16 s and d bosons between the U(5) and O(6) limits: the lowest L = 4 level

In the interacting boson model of a nucleus, 16 bosons occupy one s and five d states. With n_d the number of d bosons, d̃_m = (−1)^m d_(−m) and T_k = [d† × d̃] coupled to rank k,
H = 80 n_d − Q·Q + 5 T₄·T₄, Q = d†s + s†d̃,
in units of the quadrupole strength. Bound E, the lowest energy with angular momentum L = 4.

Bounds are rounded outwards (lower ones down, upper ones up), and gaps come from the printed numbers. In the pair matrices, diagonal elements are rounded down, and the others away from zero.

Q is a generator of O(6), and Q·Q = σ(σ + 4) − τ(τ + 3) in the labels of O(6) and O(5). Also T₄·T₄ = 18n_d(n_d + 5)/35 − [3τ(τ + 3) + L(L + 1)]/14. So at L = 4, H = f − σ(σ + 4), with f = (650/7) n_d + (18/7) n_d² − (1/14) τ(τ + 3) − 50/7, and E is at least the sum of the parts' minima. This L allows τ = 2, 3, 4, 5, 6, … with n_d = τ, τ + 2, …, and f is least at n_d = 2, τ = 2. With σ ≤ 16, E ≥ 1317/7 − 320 ≥ −131.86. The two parts both conserve τ, and together are tridiagonal in n_d, since σ(σ + 4) = 16·20 − P†P with P = d̃·d̃ − s². At τ = 2 the diagonal is (351/7, 1643/7, 3191/7, 4995/7, 7055/7, 9371/7, 11943/7, 14771/7) and the off-diagonal −(√3276, √5808, √7020, √6720, √5100, √2736, √588), with no eigenvalue below 32.71. Next, τ = 3 has none below 112.68, τ = 4 none below 200.19 and τ = 5 none below 295.02, nor do the remaining τ. So E ≥ 32.71, which is sharp up to rounding, as these matrices are all of H.

H is also a sum over 120 pairs, once one-body terms are shared among 15 partners. On the pair states (s², d²) of spin 0, (sd, d²) of spin 2 and d² of spin 4, the pair Hamiltonian, rounded so that its lowest eigenvalues can only fall, is [−0.6667, −4.4722; −4.4722, 29.7333], [3.5333, 0; 0, 16.8761] and 11.8761, with lowest eigenvalues ≥ −1.311, 3.5333 and 11.8761. So E ≥ 120·(−1.311) ≥ −157.32. Fixing ⟨L·L⟩ = 20 gives −101.25. That optimum is no state, since its unrounded moments give ⟨|d†s − s†d̃|²⟩ ≈ −20 and ⟨T₃·T₃⟩ ≈ −1.3.

Squares of one-body operators can't be negative, so they can be subtracted from H first, as can any multiple of L·L − 20, which vanishes in this sector. The best choice, rounded, is O₁†·O₁ + 1.39 (L·L − 20), with O₁ = −0.4 d†s + 1.8 s†d̃. The pair matrices become [−0.5417, −1.2522; −1.2522, 45.101], [−0.4604, 0; 0, 23.9038] and −0.5562, with lowest eigenvalues ≥ −0.5761, −0.4604 and −0.5562. So E ≥ 120·(−0.5761) ≥ −69.14. Unrounded, the bound is −68.56. Reoptimized, it falls to −94.52 without the squares of rank 2, while any other one kind can be left out to these digits.

The lowest L = 4 states of the three symmetry limits, and diagonalization (813 states), give upper bounds. The relaxations' moments are uncertified.
source | bound on E | ⟨n_d⟩ | ⟨n_d²⟩ | ⟨Q·Q⟩ | ⟨T₄·T₄⟩
U(5) vibrator | ≤ 50.15 | 2.00 | 4.00 | 128.00 | 3.63
O(6) γ-soft rotor | ≤ 504.57 | 7.35 | 58.20 | 310.00 | 45.27
SU(3) rotor | ≤ 957.75 | 10.43 | 112.46 | 263.64 | 77.39
diagonalization | ≤ 32.72 | 2.18 | 5.11 | 165.10 | 4.67
with squares (30 ms) | ≥ −68.56 | 0.50 | 5.32 | 115.78 | 1.38
pairs and L·L (10 ms) | ≥ −101.25 | 0.62 | 9.84 | 175.07 | 4.92
So 32.71 ≤ E ≤ 32.72, with the lower bound from the tridiagonal matrices. Relative to the quadrupole energy 165.10, the gaps are 99.7% for the separate Casimirs, 81% for pairs with ⟨L·L⟩ fixed and 61% with squares. Those last two fix only the mean of L·L, and mixing 5/264 of the true L = 32 level into the L = 0 one meets that at the energy (5/264)·1425.14 + (259/264)·(−96.11) ≈ −67.30, which no positivity condition could exclude.

Two lower bounds and the upper bound, for even L up to 8:
L | tridiagonal | with squares | E ≤
0 | −96.12 | −96.21 | −96.11
2 | −34.43 | −88.02 | −34.42
4 | 32.71 | −68.56 | 32.72
6 | 104.82 | −37.99 | 104.83
8 | 181.62 | 3.70 | 181.63
E(2) − E(0) lies between 61.68 and 61.70, and the ratio [E(4) − E(0)]/[E(2) − E(0)] between 2.08 and 2.09, which excludes a harmonic vibrator's 2 and a rigid rotor's 10/3.